An electron around a charged core in a spherical shell with a Robin wall: local-energy bounds

In effective atomic units, H = −½∇² + 1/r acts in the 3D continuum region 2 < r < 4, with ∂ψ/∂r = −½ψ at r = 2 and ψ = 0 at r = 4. Bound E, the lowest level with ℓ = 0, from both sides. Levels are counted within that sector.

Bounds, including intermediate ones, are rounded outwards (lower ones down, upper ones up). Gaps and shortfalls come from the printed numbers.

Since 1/r ≥ 0.25, and the lowest level without it is at least 0.3084, E ≥ 0.5584.

Put r = 2 + 2x and write the radial function as f(x)/r. On 0 < x < 1,
  Hf = [−(1 + x)f″ + 4f]/(8 + 8x).
The boundary conditions are f′(0) = 0 and f(1) = 0. If f > 0 inside, E lies between the extremes of the local energy e = Hf/f (Barta). For e to stay finite, f needs f″(1) = 0.

For f = a₀ + a₁x + a₂x² + a₃x³ that means a₁ = 0, a₀ + a₁ + a₂ + a₃ = 0 and a₂ + 3a₃ = 0, so f = 2 − 3x² + x³ = (1 − x)(2 + 2x − x²). Then e = (7 + 7x − 2x²)/(8 + 16x + 4x² − 4x³), which is least at x = 1 and greatest at x = 0, so 0.5 ≤ E ≤ 0.875.

Degree 4 allows:
  f = (1 − x)(7 + 7x + x² − 3x³) = 7 − 6x² − 4x³ + 3x⁴,
  f′ = −12x − 12x² + 12x³,
  f″ = −12 − 24x + 36x²,
  (8 + 8x)·Hf = 40 + 36x − 36x² − 52x³ + 12x⁴,
  e = (10 + 19x + 10x² − 3x³)/(14 + 28x + 16x² − 4x³ − 6x⁴).
Expand both polynomials in x^j(1 − x)^(4 − j):
j | numerator | denominator | ratio
0 | 10 | 14 | 0.7143
1 | 59 | 84 | 0.7024
2 | 127 | 184 | 0.6902
3 | 114 | 168 | 0.6786
4 | 36 | 48 | 0.7500
The denominators are positive, so f has no other zero and e is a weighted mean of the ratios. Rows 3 and 4, rounded outwards, prove 0.6785 ≤ E ≤ 0.7500. Subdivision sharpens that to 0.6945 ≤ E ≤ 0.7500, with e least near x = 0.46.

Degree 6 does better:
  f = (1 − x)(63 + 63x + 12x² − 29x³ − 5x⁴ + 4x⁵) = 63 − 51x² − 41x³ + 24x⁴ + 9x⁵ − 4x⁶,
  f′ = −102x − 123x² + 96x³ + 45x⁴ − 24x⁵,
  f″ = −102 − 246x + 288x² + 180x³ − 120x⁴,
  (8 + 8x)·Hf = 354 + 348x − 246x² − 632x³ + 36x⁴ + 156x⁵ − 16x⁶,
  e = (177 + 351x + 228x² − 88x³ − 70x⁴ + 8x⁵)/(252 + 504x + 300x² − 68x³ − 136x⁴ − 4x⁵ + 16x⁶).
Expand both polynomials in x^j(1 − x)^(6 − j):
j | numerator | denominator | ratio
0 | 177 | 252 | 0.70238
1 | 1413 | 2016 | 0.70089
2 | 4638 | 6600 | 0.70273
3 | 7874 | 11212 | 0.70228
4 | 7199 | 10280 | 0.70029
5 | 3333 | 4752 | 0.70139
6 | 606 | 864 | 0.70139
Rows 4 and 2 prove 0.70029 ≤ E ≤ 0.70273. Subdivision sharpens that to 0.70119 ≤ E ≤ 0.70239, with e least near x = 0.76.

The next level in the sector is Δ ≈ 2.43 higher. Polynomials fitted to flatten e about a numerical solution's energy, checked exactly, give:
degree | lower | upper | gap/Δ | seconds
5 | 0.695 | 0.708 | 0.0053 | 0.007
7 | 0.70166 | 0.70189 | 9.5e-5 | 0.01
9 | 0.7017722 | 0.7017747 | 1.0e-6 | 0.01

At E ≈ 0.70177 the eigenfunction's series begins 1 − 0.807x² − 0.667x³ + 0.442x⁴ + 0.0152x⁵, and f/63 begins 1 − 0.810x² − 0.651x³ + 0.381x⁴ + 0.143x⁵. The printed f of degree 6 has ⟨r⟩ ≈ 2.614, against 2.614 for the eigenfunction (both uncertified). Its bounds are 4.9e-4 Δ apart, while its mean energy is only 8.5e-9 Δ above E (from unrounded values). The comparison bound falls short of the best upper bound by 0.059 Δ (potential's minimum).

Local-energy bounds on the lowest level at four values of ℓ:
ℓ | lower | upper
0 | 0.7017 | 0.7018
1 | 0.8581 | 0.8582
2 | 1.1660 | 1.1661
3 | 1.6151 | 1.6152
So E lies below every level of ℓ = 1, 2 and 3.